Weighted cluster bounds for the t–J model on the stacked kagome lattice at n = 1/3

Spin-½ electrons move on an infinite three-dimensional lattice with sites A, B and C in each cell, and the operators c are projected so that no site is doubly occupied. Each cell's bonds, with the far end's cell offset in brackets, are of two types:
  α: A–B, A–C, B–C, B–A(1,0,0), C–A(0,1,0), B–C(1,−1,0), with t = −1, J = 0.4
  β (between layers): A–A(0,0,1), B–B(0,0,1), C–C(0,0,1), with t = −0.5, J = 0.1
Each site has six bonds.

  H = Σ_bonds [−t T_ij + J(S_i·S_j − (1/4) n_i n_j)],

with T_ij = Σ_σ (c†_iσ c_jσ + h.c.), n_i = n_i↑ + n_i↓ and S_i the spin at i. There are n = 1/3 electrons per site, or 1 per cell, and e is the ground-state energy per site. How well do clusters of 2 to 10 sites bound e from below?

Bounds are rounded outwards (lower ones down, upper ones up), and a tiny safety margin can shift even round values. Unless stated otherwise, gaps and percentages come from the printed numbers.

Single bonds. Sharing each site's terms equally among its bonds writes H − μ Σ n_i, with μ = −3, as a sum of two-site operators h.
  α, 6 per cell: h = T_12 + 0.4 S_1·S_2 − 0.1 n_1 n_2 + 0.5(n_1 + n_2). With N = 0 to 2 electrons the lowest levels are 0, −0.5 and 0.6.
  β, 3 per cell: h = 0.5 T_12 + 0.1 S_1·S_2 − 0.025 n_1 n_2 + 0.5(n_1 + n_2). The levels are 0, 0 and 0.9.
A cell has ⟨Σ n_i⟩ = 1, so e ≥ [6 × (−0.5) + 3 × (0) − 3]/3 = −2.0000.

Upper bounds come from trial states. Uncorrelated sites, filled at random, have energy −0.025. A Fermi sea with one fixed spin direction on each site (a net spin of 0.17 per site) gives e ≤ −0.7323. Separate rods holding 16/27 of the bonds, in matrix-product states of bond dimension 50, give e ≤ −0.6332. A gap is the distance from a lower bound to −0.7323, relative to the energy −0.025 + 0.7323 = 0.7073 gained over the uncorrelated sites.

Anderson's clusters. Averaging a ground state over the lattice's symmetries keeps its energy and gives equivalent terms equal means. All sites are equivalent. So if a cluster operator h has the same total coefficient, for each type of term, as one cell of H − μ Σ n_i, then 3e − μ = ⟨h⟩, which is at least the lowest level λ of h over all sectors of particle number and Sᶻ. Each bound has its own best μ, and a cluster's means refer to a mixture of the lowest states of h with the right density. The table gives the lower bound on e when each total is shared equally, and when the shares are optimized. Sites are named by position, so B100 is site B of cell (1,0,0).
row | sites | shape | bonds | largest sector | equal weights | optimized | gap | seconds
(a) | A000 B000 A001 | path | 1α 1β | 6 | −2.0616 | −1.6667 | 132% | <0.1
(b) | A000 B000 C000 A001 | triangle, one dangling site | 3α 1β | 12 | −1.0898 | −1.0001 | 38% | <0.1
(c) | A000 B000 C000 A001 B001 | triangle, 4-ring | 4α 2β | 30 | −1.0974 | −1.0001 | 38% | <0.1
(d) | A010 B010 C010 B011 C100 | triangle, two dangling sites | 4α 1β | 30 | −1.2402 | −1.0001 | 38% | 0.1
(e) | A000 B000 C000 A001 B001 C001 | two triangles, three 4-rings | 6α 3β | 90 | −1.0001 | −1.0001 | 38% | <0.1
(f) | A010 B010 C010 B011 C100 A110 | two triangles, one dangling site | 6α 1β | 90 | −1.0799 | −1.0001 | 38% | 0.1
(g) | A000 B000 C000 A001 B001 C001 A010 | two triangles, three 4-rings, one dangling site | 7α 3β | 210 | −1.0534 | −0.9749 | 34% | 0.6
(h) | B010 A011 B011 C011 B012 C101 A111 | two triangles, two dangling sites | 6α 2β | 210 | −1.0912 | −0.9295 | 28% | 0.2
(i) | A010 B010 C010 A011 B011 C011 C100 A110 | three triangles, three 4-rings | 9α 3β | 560 | −0.9859 | −0.9503 | 31% | 0.8
(j) | A010 B010 A011 B011 C011 B012 C101 A111 | two triangles, 4-ring, one dangling site | 7α 3β | 560 | −1.0892 | −0.9236 | 27% | 1
(k) | A010 B010 C010 A011 B011 C011 C100 C101 A110 | three triangles, four 4-rings | 10α 4β | 1680 | −1.0167 | −0.9346 | 29% | 3
(l) | A010 B010 A011 B011 C011 A012 B012 C101 A111 | two triangles, two 4-rings | 8α 4β | 1680 | −1.0689 | −0.9169 | 26% | 2
(m) | A010 B010 C010 A011 B011 C011 C100 C101 A110 A111 | four triangles, six 4-rings | 12α 5β | 4200 | −0.9597 | −0.9196 | 26% | 3
(n) | A011 B011 C011 B012 C100 A101 B101 C101 C102 A111 | three triangles, 4-ring, one dangling site | 10α 3β | 4200 | −1.0451 | −0.9180 | 26% | 8
With equal weights (c), (d), (g), (h), (j), (k), (l) and (n) each lose to some smaller cluster. Optimized, (h) with 7 sites beats every equal-weight row. At equal size, optimized (h) beats (g), (j) beats (i), (l) beats (k) and (n) beats (m) despite having fewer bonds.

Number the sites as listed, from 1. Row (a) has bonds α 12, β 13. Its optimized weights, at μ = −3.07, round to
  h = 6 T_12 + 1.5 T_13 + 2.4 S_1·S_2 + 0.3 S_1·S_3 − 0.6 n_1 n_2 − 0.075 n_1 n_3 + 5.57 n_1 + 4.07 n_2 − 0.43 n_3.
With 0, 1, 2, … electrons the lowest levels are about 0.00, −1.930, −1.926, 6.73. The proved minimum gives e ≥ [−1.9301 − 3.07]/3 = −1.6667.

Row (b) has bonds α 12 13 23, β 14. Its optimized weights, at μ = −3, round to
  h = 4(T_12 + T_13)/2 + 2 T_23 + 1.5 T_14 + 1.6(S_1·S_2 + S_1·S_3)/2 + 0.8 S_2·S_3 + 0.3 S_1·S_4 − 0.4(n_1 n_2 + n_1 n_3)/2 − 0.2 n_2 n_3 − 0.075 n_1 n_4 + 3.5 n_1 + 4(n_2 + n_3)/2 + 1.5 n_4.
The levels are about 0.000, 0.000, 0.000, 2.04, 7.50. The proved minimum gives e ≥ [−0.0001 − 3]/3 ≥ −1.0001.

Row (h) has bonds α 23 24 34 36 37 67, β 13 35. In its certificate, at μ = −2.05, h is the sum over rows of the coefficient times the average of the operators.
operators | equal share | mean at equal shares (uncertified) | optimized coefficient, rounded
T_ij on α bonds, total 6:
  T_23, T_34, T_36, T_37 | 2/3 | −0.39 | 4.26
  T_24, T_67 | 1/3 | −0.54 | 1.74
S_i·S_j on α bonds, total 2.4:
  S_2·S_3, S_3·S_4, S_3·S_6, S_3·S_7 | 2/3 | 0.05 | 2.38
  S_2·S_4, S_6·S_7 | 1/3 | 0.02 | 0.02
n_i n_j on α bonds, total −0.6:
  n_2 n_3, n_3 n_4, n_3 n_6, n_3 n_7 | 2/3 | 0.19 | 0.06
  n_2 n_4, n_6 n_7 | 1/3 | 0.09 | −0.66
n_i, total 6.15:
  n_1, n_5 | 2/7 | 0.08 | 0.4
  n_2, n_4, n_6, n_7 | 4/7 | 0.40 | 3.45
  n_3 | 1/7 | 0.57 | 2.3
The terms that leave no choice add 1.5(T_13 + T_35)/2 + 0.3(S_1·S_3 + S_3·S_5)/2 − 0.075(n_1 n_3 + n_3 n_5)/2.
The levels are about 0.00, −0.737, −0.739, −0.738, −0.66, −0.16, 1.11, 4.53. The proved minimum gives e ≥ [−0.7391 − 2.05]/3 = −0.9297. A separate certificate, not shown, has less rounded coefficients, and its own minimum over all particle numbers gives −0.9295. Equal weights let ⟨n_3⟩ exceed ⟨n_1⟩ by 0.49, and the optimum brings both to about 0.33.

Reweighting (h) gains 0.1617, or 45% of its gap at equal weights. By the unrounded bounds of separate runs, reweighting only n_i gives 91% of that gain, only n_i n_j gives 18%, only T_ij gives 16% and only S_i·S_j gives 6%. Reweighting all but n_i gives 23%, all but n_i n_j gives over 99%, all but T_ij gives 97% and all but S_i·S_j gives over 99%.

The gap 0.1972 of (h) splits among the terms of H by the difference of their uncertified means:
term | coefficient per site | mean in the bound | in the best trial state | part of the gap
T_ij on α bonds | 2 | −0.3247 | −0.3031 | 0.0432
T_ij on β bonds | 0.5 | −0.5391 | −0.2523 | 0.1434
S_i·S_j on α bonds | 0.8 | 0.0138 | 0.0220 | 0.0066
n_i n_j on α bonds | −0.2 | 0.0799 | 0.0881 | −0.0016
S_i·S_j on β bonds | 0.1 | −0.0411 | 0.0238 | 0.0065
n_i n_j on β bonds | −0.025 | 0.0547 | 0.0952 | −0.0010
These approximate parts add up to 0.1971.

Result: −0.9169 ≤ e ≤ −0.7323, a gap of 26%. The lower bound comes from row (l), by a separate certificate that is not shown.